Quantum bond vibrations in biphenylene, C₁₂H₈

In a Su–Schrieffer–Heeger model without Coulomb terms, 12 π electrons in all, each of spin ½, move on 12 carbon atoms, bonded along 1–2–3–4–5–6–1, 4–12–7–8–9–10–11–12, 5–7. The one-electron matrix h has −t on each of the 14 bonds, and each t is the coordinate of its own untruncated oscillator, with the potential (t − 1)²/κ and the quantum ω. In units of an unstrained bond's hopping, κ = 0.4 and ω = 0.1. Enclose the ground energy E, counted from the free oscillators' zero-point energy.

Bounds are rounded outwards (lower ones down, upper ones up), and both terms of a bond's energy are rounded so as to lower it. The tables' gaps come from the printed numbers.

At t = 1, det(x + h) = (x³ + x² − 2x − 1)(x³ − x² − 2x + 1)(x³ + 3x² − 3)(x³ − 3x² + 3). The occupied Hückel levels are −2.532, −1.802, −1.347, −1.247, −0.879, −0.445, which before rounding give −16.505. A Lewis structure that doubles 1–6, 2–3, 4–12, 5–7, 8–9, 10–11, at t = 1.4, gives E ≤ −6·2.4 = −14.4.

At any geometry the electrons' energy is at least −tr|X|, with X = h − μ, and tr|X| ≤ tr(A + XA⁻¹X)/2 for every matrix A > 0. That is quadratic in the t's, so H lies above a set of softened harmonic oscillators. For μ = 0 and a diagonal A, each atom adds −A/2. A bond gains −ct², with c the mean of 1/A on its two atoms, and its ground energy is −c/(1 − κc) + (ω/2)(√(1 − κc) − 1).
A = 1.9, as in McClelland's bound, gives E ≥ −12·0.95 − 14(0.6667 + 0.0056) = −20.8122. Better, take A = 1.8 on the eight atoms with two bonds and 2.2 on the four atoms with three bonds:
six bonds of type 2–2: c = 5/9, 1 − κc = 7/9, energy −0.7143 − 0.006
four bonds of type 2–3: c = 50/99, 1 − κc = 79/99, energy −0.633 − 0.0054
four bonds of type 3–3: c = 5/11, 1 − κc = 9/11, energy −0.5556 − 0.0048
So E ≥ −(8·1.8 + 4·2.2)/2 − 6·0.7203 − 4·0.6384 − 4·0.5604 = −20.717.

From above, relaxing the bonds to t = 1 + κp, with p the bond order, moves the levels to −3.07, −2.29, −1.66, −1.53, −1.12, −0.66, at an elastic cost of 2.075. From the unrounded levels, that determinant gives E ≤ −18.570, and mixing in states with one phonon and one electron–hole pair gives E ≤ −18.600 (30 ms). The unrounded levels' HOMO–LUMO gap goes from 0.890 to 1.310. The tables give upper minus lower bound relative to the upper bound's gain over Hückel, here 2.095. The choice A = |X|, with μ at the Fermi level, makes the inequality exact at one geometry. At the relaxed one its diagonal is 1.66, 1.66, 1.66, 1.84, 1.84, 1.66, 1.84, 1.66, 1.66, 1.66, 1.66, 1.84. The first two rows are worked above, and each later bound is a separate certificate with a full matrix A.
A | E ≥ | gap
a number | −20.8122 | 106%
by number of bonds | −20.717 | 101%
|X| with every t ≈ 1.24 | −18.753 | 7.3%
|X| at the relaxed geometry | −18.686 | 4.1%
optimized (7 ms) | −18.685 | 4.1%

At the relaxed geometry the comparison potential touches the true one and is convex, so for classical nuclei that geometry is the global minimum (to 10⁻⁶ in energy). The optimized A leaves frequencies of 0.75, 0.80, 0.80, 0.80, 0.82, 0.83, 0.84, 0.84, 0.84, 0.87, 0.88, 0.88, 0.89, 0.91 times ω. Against the determinant it loses 0.115, 0.73% of that in the potential's minimum and 99.27% in zero-point energy, while the phonon admixture gains 0.030. Uncertified:
bonds | Hückel p | relaxed t | mean t in the lower bound
1–2, 9–10 | 0.69 | 1.28 | 1.28
1–6, 2–3, 8–9, 10–11 | 0.62 | 1.25 | 1.25
3–4, 5–6, 7–8, 11–12 | 0.68 | 1.28 | 1.27
4–5, 7–12 | 0.56 | 1.23 | 1.23
4–12, 5–7 | 0.26 | 1.09 | 1.10

one change | range of relaxed t | E ≥, relaxed A | E ≥, optimized A | E ≤ | gap
ω = 0.03 | as above | −18.606 | −18.606 | −18.579 | 1.3%
ω = 0.3 | as above | −18.914 | −18.907 | −18.651 | 12%
ω = 0.5 | as above | −19.143 | −19.123 | −18.694 | 20%
ω = 1 | as above | −19.714 | −19.642 | −18.781 | 38%
κ = 0.1 | 1.03 to 1.07 | −17.053 | −17.053 | −17.028 | 4.8%
κ = 0.2 | 1.05 to 1.14 | −17.599 | −17.598 | −17.552 | 4.4%
κ = 0.3 | 1.07 to 1.21 | −18.143 | −18.142 | −18.075 | 4.3%
κ = 1.2 | 1.22 to 1.86 | −23.008 | −23.005 | −22.807 | 3.1%
κ = 1.5 | 1.26 to 2.08 | −24.626 | −24.622 | −24.391 | 2.9%